A particle in a floor plan of nine rectangles

· A · · · ·
B C D E F G
· H · I · ·

The columns are 1, 2, 3, 2, 2 and 3 wide, and the rows, from the top, 1, 4 and 3 high. Bound the lowest eigenvalue λ of the continuum −∇² in the lettered region, with ψ = 0 on its walls. How much does λ rise when one rectangle is removed?

Bounds, including those on each rise, are rounded outwards (lower ones down, upper ones up). Gaps and rises come from the printed bounds.

Enlarging the region lowers λ, so the enclosing 13×8 box gives λ ≥ π²(1/169 + 1/64) ≥ 0.2126. Rounding it into a disc of the same area 66 also lowers it (Faber–Krahn), so λ ≥ 2.4048²π/66 ≥ 0.2752. Along a wall-to-wall chord of length ℓ, the kinetic energy is at least π²/ℓ² per unit probability. Summed over the axis-parallel chords through a point, 1/ℓ² is 1/169 + 1/64 = 233/10816 in C; 1/169 + 1/49 = 218/8281 in E; 1/169 + 1/16 = 185/2704 in B, D, F and G; 1/64 + 1/4 = 17/64 in A and H; 1/49 + 1/4 = 53/196 in I. So λ ≥ 233π²/10816 ≥ 0.2126.

The inscribed 13×4 rectangle BCDEFG gives λ ≤ 185π²/2704 ≤ 0.6753. A better trial state mixes the normalized ground states of three rectangles, each extended by zero: u₁ on BCDEFG (13×4, level 0.6753), u₂ on ACH (2×8, level 2.622) and u₃ on EI (2×7, level 2.669). Where they overlap, (∫uᵢuⱼ, ∫∇uᵢ·∇uⱼ) is (0.180, 0.0385) for u₁u₂; (0.343, 0.0893) for u₁u₃. These are rounded to the safe side, and ψ = 50u₁ + 2u₂ + 3u₃ has ∫ψ² ≥ 2651.9 and ∫|∇ψ|² ≤ 1757.249, so λ ≤ 0.6627.

Hersch's method gives each shared edge its own number p, and adds p∫ψ² over that edge to the energy on one side and −p∫ψ² on the other, which changes nothing in total. Each rectangle then separates into intervals with these Robin coefficients at their ends (∞ at walls), and λ is at least the lowest rectangle's level. The table gives each interval's two coefficients and its ground state, with rounded constants and coordinates measured within the rectangle, and adds up the exact levels, each rounded down.

rectangle | x ends: ground state | y ends: ground state | level ≥
A | (∞, ∞): sin(πx/2) | (−1.55, ∞): sinh(1.36(1−y)) | 2.467 − 1.843 = 0.624
B | (∞, −1): x | (∞, ∞): sin(πy/4) | 0.616
C | (1, −0.05): sin(0.503x + 0.47) | (1.36, 1.55): sin(0.592(4−y) + 0.36) | 0.252 + 0.350 = 0.602
D | (0.05, −0.09): cosh(0.136x + 0.38) | (∞, ∞): sin(πy/4) | −0.019 + 0.616 = 0.597
E | (0.09, 0.23): cos(0.385x − 0.23) | (1.36, ∞): sin(0.671(4−y)) | 0.147 + 0.450 = 0.597
F | (−0.23, 0.35): sinh(0.138(2−x) + 0.42) | (∞, ∞): sin(πy/4) | −0.019 + 0.616 = 0.597
G | (−0.35, ∞): sinh(0.130(3−x)) | (∞, ∞): sin(πy/4) | −0.017 + 0.616 = 0.599
H | (∞, ∞): sin(πx/2) | (∞, −1.36): sinh(1.36y) | 2.467 − 1.848 = 0.619
I | (∞, ∞): sin(πx/2) | (∞, −1.36): sinh(1.36y) | 2.467 − 1.848 = 0.619

Hence λ ≥ 0.597, set by D, E and F. Subdividing tightens this. Each row below uses the optimal p on its grid for the lower bound, and Rayleigh–Ritz with piecewise biquadratic functions for the upper one. Graded parts grow as 1:3:5:… from both ends.

parts per side | numbers p | functions | lower | upper | gap/upper | time
1 | 8 | 17 | 0.599 | 0.643 | 6.8% | 6 ms
2 equal | 52 | 105 | 0.602 | 0.635 | 5.2% | 10 ms
4 equal | 248 | 497 | 0.613 | 0.629 | 2.5% | 30 ms
8 equal | 1072 | 2145 | 0.6203 | 0.6273 | 1.1% | 0.1 s
8 graded | 1072 | 2145 | 0.6236 | 0.6266 | 0.48% | 0.1 s
16 graded | 4448 | 8897 | 0.62557 | 0.62642 | 0.14% | 0.5 s

The certificate's 0.597 closes 92% of the gap between Faber–Krahn's 0.2752 and the upper bound 0.62642.

Removing a rectangle can only raise λ. The same method encloses the new level, here for six of the rectangles, favouring the well-occupied ones, beside the (uncertified) probability that each held before. Rises are measured from [0.62557, 0.62642].

removed | probability | lower | upper | rise
B | 0.6% | 0.6419 | 0.6433 | 2.4% to 2.9%
C, which cuts off A, B and H | 11% | 0.6731 | 0.6744 | 7.4% to 7.9%
D, which cuts off ABCH | 36% | 0.8044 | 0.8050 | 28% to 29%
E, which cuts off I and FG | 30% | 0.7862 | 0.7887 | 25% to 27%
F, which cuts off G | 16% | 0.7046 | 0.7065 | 12% to 13%
H | 0.1% | 0.6334 | 0.6347 | 1.1% to 1.5%